Sums of squares for the gap of a qutrit chain with a matrix-product ground state

On an infinite chain with the states |0⟩, |1⟩, |2⟩, Ω has amplitudes ⋯A(s₁)A(s₂)⋯, where
A(0) = [[0,2], [0,0]]
A(1) = [[0,0], [0,2]]
A(2) = [[0,1], [1,0]]
In H = Σhᵢ, each h = 2P₁ + 3P₂ + P₃ + 2P₄ acts on 2 adjacent sites. The P's project on the spans of these orthogonal vectors (squared norms in brackets):
P₁: φ₁ = |00⟩ (1)
P₂: φ₂ = |10⟩ (1)
P₃: φ₃ = |01⟩ − 2|21⟩ (5)
P₄: φ₄ = |11⟩ − 2|20⟩ (5); φ₅ = 5|02⟩ + 2|11⟩ + |20⟩ − 10|22⟩ (130)
Bound the bulk gap Δ.

All bounds are rounded outwards (lower ones down, upper ones up). The percentage width comes from the printed bounds, as does the percentage after “at least”, which is rounded down.

The entries of A(s₁)A(s₂) give the 2-site states that occur in Ω:
(1,1): 2|02⟩ + |22⟩
(1,2): 4|01⟩ + 2|21⟩
(2,1): 2|12⟩
(2,2): 4|11⟩ + 2|20⟩ + |22⟩
They span 4 of 9 dimensions. Products of length 2 span all 2×2 matrices and 3 sites have exactly 4 zero-energy states. So on any longer stretch those differ only by their end indices, and Ω is the infinite chain's only one.

The transfer map E(X) = ΣA(s)XA(s)ᵀ is [[0,5], [1,4]] on X₁₁,X₂₂ and [[0,1], [1,0]] on X₁₂,X₂₁. From (x + 1)²(x − 1)(x − 5) = 0 its top eigenvalue is λ = 5, with left eigenvector L = diag(1, 5) and right R = diag(1, 1). The next in modulus is 1, so the correlation length is 0.621.

Upper bound. Superpose, with phases zˣ = e^(ikx), the states in which site x has B in place of A, where B(0) = e₂₂, B(1) = 2e₁₂, B(2) = 3e₂₂ in matrix units eᵢⱼ. A term of H feels only the copies with B under it, and each φ contributes:
φ | N = ⟨φ|BA + zAB⟩ | weight × tr(N†LNR)/‖φ‖²
φ₁ | 2ze₁₂ | 8
φ₂ | 2ze₂₂ | 60
φ₃ | (−10−4z)e₂₂ | 116 + 80 cos k
φ₄ | (4−2z)e₁₂ | 8 − (32/5) cos k
φ₅ | (8+z)e₁₂ − 25e₂₁ | 638/13 + (16/65) cos k
The sum 3134/13 + (960/13) cos k, over λ²tr(LR) = 150, is the energy per site: 2047/975 at k = 0. Copies 0,1,2,3 sites apart overlap by 9/5, 2/5, 1/10, 2/125, and the Fourier sum of all overlaps is the squared norm per site, 341/120. So Δ ≤ 0.739. The single mode Σₓe^(ikx)(Oₓ − ⟨O⟩)Ω with O = |2⟩⟨1| and k = 0 gives 0.875. Optimizing B on 1, 2, 3, 4, 5 sites (8, 24, 72, 216, 648 parameters, 2 s) gives Δ ≤ 0.7358, 0.73320, 0.73315, 0.73314, 0.73314 at k = 0.

A short certificate, checked exactly, is M = {h₁,h₂} + ΣᵢΣ_P aᵢ(P) g(P) Pᵢ ≥ 0, where h = Σg(P) P:
P | g | a₁, a₂ | g − Σa
P₁ | 2 | 1.8, −0.37 | 0.57
P₂ | 3 | 1.88, 0.55 | 0.57
P₃ | 1 | 0.02, 0.41 | 0.57
P₄ | 2 | 0.65, 0.78 | 0.57
The anticommutators have total weight 1 at distance 1, as in H², and farther terms commute and have products ≥ 0. So the translates of M add up to at most H² − 0.57H, and Δ ≥ 0.57.

Lower bounds. Let εₘ be the least nonzero level of m consecutive terms with open ends. Terms more than 1 apart commute, so their products are ≥ 0, and ‖h‖ ≤ 3. Squaring the block and adding its translates, as Knabe did, then gives Δ ≥ (mεₘ − 3)/(m − 1). Gosset and Mozgunov's weights j(m + 1 − j) on the terms give (35/32)(ε₅ − 3/7) at m = 5. More flexibly, a semidefinite program makes Σᵢⱼhᵢhⱼ/(m − |i − j|) − γΣhᵢ/m + Y⊗1 − 1⊗Y ≥ 0 on the block, where Y acts on the excited states of m − 1 terms, within each class of strings that they connect. Over all translates Y cancels and only distant products are missing, so H² ≥ γH and Δ ≥ γ.
m | largest matrix | εₘ ≥ | Knabe | Gosset–Mozgunov | unknowns in Y | γ | seconds
2 | 11 | 0.6983 | none | none | 6 | 0.650 | 0.04
3 | 32 | 0.6984 | none | none | 82 | 0.7298 | 0.09
4 | 85 | 0.7051 | none | 0.125 | 810 | 0.73297 | 0.6
5 | 244 | 0.7051 | 0.131 | 0.302 | – | not run | 0.06

What mattered at m = 4. Each version of that inequality is limited by a worst block state (uncertified), whose products at distance 0, 1, … add up to about the best γ, in units of its energy. With Y = 0 it has 13, 36, 11, 40% of its energy on successive terms, whereas Y forces equal shares.
version | % of its energy in the leading parts of h | products by distance | γ
Y = 0 | P₃: 68, P₁: 12, P₄: 11, P₂: 9 | 1.410, −0.921, 0.003, ≈0 | 0.491
no products beyond distance 1 | P₃: 65, P₄: 17, P₂: 14, P₁: 4 | 1.491, −0.774 | 0.716
full | P₃: 65, P₄: 17, P₂: 15, P₁: 3 | 1.495, −0.769, 0.007, 0.0001 | 0.73297
The best trial state puts 3, 15, 65, 17% of its energy in P₁, P₂, P₃, P₄.

So 0.73297 ≤ Δ ≤ 0.73314, a width of 0.023% of the upper bound. The level ε₅ ≤ 0.7052, with 6, 20, 11, 63, ≈0% of its energy on successive terms, lies at least 3.7% below Δ: the ends put it inside the bulk gap. A ring of 9 sites has gap 0.733 (uncertified).